From D towards DQG, one inequality at a time: triplet HBSi, (6e, 7o)

The model geometry, chosen for the triplet, is linear, with these bond lengths in Å: B–Si 1.88; B–H 1.20. H is the Coulomb Hamiltonian of 6 electrons in the 7 natural orbitals of a ³A₂ CASSCF/cc-pVTZ solution, with 7 inner orbitals (5 a₁, 1 b₁, 1 b₂) kept full. This finite model is defined by its integrals in double precision, and its lower bounds say nothing about the continuum.

Orbitals (C2v labels; main atomic weights):
1 (a₁): σ(B–Si); Si 3s 39%, B 2s 26%, B 2p 24%
2 (a₁): σ on Si; Si 3s 46%, Si 3p 44%
3 (b₁), 4 (b₂): π(B–Si); Si 3p 54%, B 2p 45%
5 (b₁), 6 (b₂): π*(B–Si); Si 3p 43%, B 2p 42%, non-valence 15%
7 (a₁): σ*(B–Si); Si 3p 44%, B 2s 25%

The determinant Φ with occupations |2211000⟩ and unpaired spins up lies at −314.0988 hartree. E is H's lowest triplet eigenvalue, in millihartree (mEh) from there, and −E will be called the correlation energy. Starting from the D lower bound, how much does each short violated inequality of type Q or G buy?

Energy bounds are rounded outwards (lower ones down, upper ones up). The gaps and percentages that follow come from the printed numbers.

⟨H⟩ is linear in the one- and two-electron density matrices (the moments), so its minimum under conditions that every state obeys is a lower bound, here certified in interval arithmetic. The minimizing moments are called the optimum. With annihilators a, occupations n = a†a and their total N, ⟨B†B⟩ ≥ 0 for any linear combination B of monomials aa (D), a†a† (Q) or a†a (G). With S_z = S = 1, the sum rules are ⟨X(N↑ − 4)⟩ = ⟨X(N↓ − 2)⟩ = ⟨XS₊⟩ = 0 for X = 1 or a†a.

Full CI (148 ³A₂ functions) gives a state Ψ with the leading weights |2211000⟩ 0.936, |2011200⟩ 0.0089, |2011020⟩ 0.0089, |2200110⟩ 0.0071, |1121100⟩ 0.0051, |1112010⟩ 0.0051 and occupations 1.977, 1.925, 0.993, 0.993, 0.041, 0.041, 0.029. Ψ proves E ≤ −53.44 and is numerically exact, so a lower bound's gap to that is its own slack. D gives E ≥ −1683.9, a gap of 3051% of the correlation energy, and DQG gives E ≥ −61.77 (16%, in 0.3 s). Each step below finds a few monomials that expose a violation in the last optimum, imposes the condition on all their combinations (a small block of its matrix), and minimizes again. Progress is given as a share of the way from D to DQG. Moments are uncertified, and those of the D optimum include the occupations 2.737, 2.926, 0.033, 0.033, 0.032, 0.032, 0.208.

Step 1. The optimum violates G on orbitals 1 [σ(B–Si)] and 2 [σ on Si]. For B = a†₂↑a₁↑, B†B = n₁↑(1−n₂↑) = n₁↑ − n₁↑n₂↑ has the mean 0.039 in Ψ, but −3.640 in that optimum. Then E ≥ −1325.2, up by 358.7, and 22% of the way.

Step 2. The optimum violates G on orbitals 1 [σ(B–Si)] and 2 [σ on Si]. For B = a†₁↑a₂↓, B†B = (1−n₁↑)n₂↓ = n₂↓ − n₁↑n₂↓ has the mean 0.004 in Ψ, but −1.467 in that optimum. Then E ≥ −1221.4, up by 103.8, and 29% of the way.

Step 3. The optimum violates G on orbitals 1 [σ(B–Si)] and 2 [σ on Si]. Take B₁ = a†₁↑a₂↓ and B₂ = a†₂↑a₁↓.
rounded mean of | Ψ | after step 2
B₁†B₁ = (1−n₁↑)n₂↓ = n₂↓ − n₁↑n₂↓ | 0.004 | 0.000
B₂†B₂ = n₁↓(1−n₂↑) = n₁↓ − n₁↓n₂↑ | 0.031 | −0.269
B₁†B₂ = a†₂↓a₁↑a†₂↑a₁↓ = −a†₂↑a†₂↓a₁↓a₁↑ | −0.005 | 0.999
The last column's −0.269 for B₂ is already impossible, and the cross term makes it worse. For B = B₁ − B₂, ⟨B†B⟩ = 0.000 − 0.269 − 2×0.999 = −2.267, against 0.045 in Ψ. Then E ≥ −1113.1, up by 108.3, and 35% of the way.

Step 4. The optimum violates G on orbitals 1 [σ(B–Si)] and 3 [π(B–Si)]. For B = a†₁↑a₃↑, B†B = (1−n₁↑)n₃↑ = n₃↑ − n₁↑n₃↑ has the mean 0.006 in Ψ, but −0.987 in that optimum. Then E ≥ −1101.0, up by 12.1, and 36% of the way.

Step 5. The optimum violates G on orbitals 1 [σ(B–Si)] and 4 [π(B–Si)]. For B = a†₁↑a₄↑, B†B = (1−n₁↑)n₄↑ = n₄↑ − n₁↑n₄↑ has the mean 0.006 in Ψ, but −1.890 in that optimum. Then E ≥ −939.0, up by 162.0, and 46% of the way.

Step 6. The optimum violates G on orbitals 1 [σ(B–Si)] and 2 [σ on Si]. For B = a†₁↑a₂↑, B†B = (1−n₁↑)n₂↑ = n₂↑ − n₁↑n₂↑ has the mean 0.007 in Ψ, but −0.374 in that optimum. Then E ≥ −927.6, up by 11.4, and 47% of the way.

Step 7. The optimum violates G on orbitals 1 [σ(B–Si)], 2 [σ on Si] and 3 [π(B–Si)]. Take B₁ = a†₁↑a₃↑ and B₂ = a†₂↑a₃↑.
rounded mean of | Ψ | after step 6
B₁†B₁ = (1−n₁↑)n₃↑ = n₃↑ − n₁↑n₃↑ | 0.006 | 0.000
B₂†B₂ = (1−n₂↑)n₃↑ = n₃↑ − n₂↑n₃↑ | 0.036 | −0.164
B₁†B₂ = −n₃↑a†₂↑a₁↑ | 0.000 | 0.648
The last column's −0.164 for B₂ is already impossible, and the cross term makes it worse. For B = B₁ − B₂, ⟨B†B⟩ = 0.000 − 0.164 − 2×0.648 = −1.460, against 0.042 in Ψ. Then E ≥ −925.0, up by 2.6, and 47% of the way.

Step 8. The optimum violates G on orbitals 1 [σ(B–Si)], 4 [π(B–Si)] and 6 [π*(B–Si)]. Take B₁ = a†₁↑a₄↑ and B₂ = a†₁↑a₆↑.
rounded mean of | Ψ | after step 7
B₁†B₁ = (1−n₁↑)n₄↑ = n₄↑ − n₁↑n₄↑ | 0.006 | 0.000
B₂†B₂ = (1−n₁↑)n₆↑ = n₆↑ − n₁↑n₆↑ | 0.003 | −0.259
B₁†B₂ = (1 − n₁↑)a†₄↑a₆↑ | 0.001 | 0.784
The last column's −0.259 for B₂ is already impossible, and the cross term makes it worse. For B = B₁ − B₂, ⟨B†B⟩ = 0.000 − 0.259 − 2×0.784 = −1.827, against 0.007 in Ψ. Then E ≥ −908.8, up by 16.2, and 48% of the way.

Step 9. The optimum violates G on orbitals 1 [σ(B–Si)], 2 [σ on Si] and 4 [π(B–Si)]. Take B₁ = n₄↑ and B₂ = a†₁↑a₂↑.
rounded mean of | Ψ | after step 8
B₁†B₁ = n₄↑ | 0.984 | 0.727
B₂†B₂ = (1−n₁↑)n₂↑ = n₂↑ − n₁↑n₂↑ | 0.007 | 0.000
B₁†B₂ = n₄↑a†₁↑a₂↑ | 0.000 | −0.893
In the last column B₂ has a mean square of about zero, which by Cauchy–Schwarz leaves no room for such a cross term. For B = B₁ + B₂, ⟨B†B⟩ = 0.727 + 0.000 − 2×0.893 = −1.059, against 0.991 in Ψ. Then E ≥ −880.3, up by 28.5, and 50% of the way.

Step 10. The optimum violates G on orbitals 1 [σ(B–Si)] and 5 [π*(B–Si)]. For B = a†₁↑a₅↑, B†B = (1−n₁↑)n₅↑ = n₅↑ − n₁↑n₅↑ has the mean 0.003 in Ψ, but −0.431 in that optimum. Then E ≥ −872.7, up by 7.6, and 50% of the way.

Some later steps, taken in the same way:
step | type | the block's lowest eigenvalue | E ≥ | of the way | gap over −E
15 | Q | −0.53 | −753.1 | 57% | 1309%
20 | Q | −0.48 | −664.1 | 63% | 1143%
30 | Q | −0.24 | −589.2 | 67% | 1003%
40 | Q | −0.15 | −539.4 | 71% | 909%

At step 10, withdrawing the block of step 1, 2, 3, 4, 5, 6, 7, 8, 9 or 10 would cost under 0.1, under 0.1, 151.0, under 0.1, under 0.1, under 0.1, 43.8, 29.2, 24.2 or 7.6 mEh. After step 40, the whole matrices still have an eigenvalue of −0.40 in Q and −1.5 in G.